Exactly solvable pieces for the SU(4) Heisenberg model on the Lieb lattice

SU(4) spins, each with four colours, sit on the infinite Lieb lattice (a square lattice with an extra site on every bond). Its 2D cell has three sites (A, B1, B2), and B1(0,1) is B1 shifted by (0,1) cells. Each cell's four bonds are equivalent, with J = 1: A–B1, A–B1(0,1), A–B2, A–B2(1,0).
H = Σ J Pᵢⱼ counts each bond once, and Pᵢⱼ swaps two sites' colours. Bound the ground-state energy per site, e.

Decimal bounds are rounded outwards (lower ones down, upper ones up). Gaps and percentages come from the printed numbers.

Let p be the mean of ⟨P⟩ over the bonds. There are 4/3 bonds per site, so e = (4/3)p. An operator inequality on a small piece, averaged over its symmetry copies, constrains p in any state. Minimizing e under such constraints gives a lower bound. A piece's sites are numbered as listed. The sum C of all swaps within a set equals Σ (column − row) over the boxes of its Young diagram, which has at most four rows, and subsets' diagrams combine by the Littlewood–Richardson rule. Diagrams are given by row lengths, in the order of the C terms.

Single bonds allow −1 ≤ p ≤ 1, so e ≥ −4/3, with the optimum p = −1.

Stars.
(a) On the four-arm star {A, B1, B2, B1(0,1), B2(1,0)}, P₁₂+P₁₃+P₁₄+P₁₅ = C(1…5) − C(2…5) has minimum −3, at [2,1³] [2,1,1] (C = −5, −2), and next −2, for example at [2,2,1] [2,2] (C = −2, 0). Its four bonds give 4p ≥ −3, which the last optimum's −4 violates.
By (a), e = (1/3)(4p) ≥ −1, now at p = −3/4.

Trial states give upper bounds.
A group of n sites, antisymmetrized in n colours, has P = −1 inside. Between groups of n and m sites with s colours in common, ⟨P⟩ = s/(nm).
Colour {A, B1, B2} with 1,2,3 and {A(0,1), B1(0,1), B2(0,1)} with 1,2,4, and repeat by (1,1) and (1,−1). Then p = (4 × (−1) + 4 × 2/9)/8 = −7/18, so e ≤ −14/27 < −0.5185.
Colour {A, B1, B1(0,1), B2(1,0)} with 1,2,3,4, {B2, A(−1,0), B1(−1,0), A(−1,−1)} with 1,2,3,4 and {B2(0,1), A(−1,1), B1(−1,1), B2(−1,1)} with 1,2,3,4, and repeat by (2,0) and (1,−2). Then p = (9 × (−1) + 7 × 1/4)/16 = −29/64, so e ≤ −29/48 < −0.6041.
Random colours have e = 1/3, and the second state gains 15/16 on that.

Each row keeps the pieces above it, except in the last column. Gaps run from the exact fractions above to the −29/48 of the second state, relative to that gain.
pieces added | inequalities kept for these pieces (the strongest for each left side) | e ≥ | gap | e ≥ from these and single bonds
single bonds | 2 | −1.3334 | 78% | −1.3334
stars | 1 | −1.0000 | 42% | −1.0000

So −1.0000 ≤ e ≤ −0.6041.

With unweighted pieces alone, the bound depends on the number of colours as follows:
colours | inequalities that decide | e ≥
2 | 4p ≥ −1 (four-arm star) | −1/3
3 | 4p ≥ −2 (four-arm star) | −2/3
4 | 4p ≥ −3 (four-arm star) | −1
5, 6 or 8 | p ≥ −1 (bond) | −4/3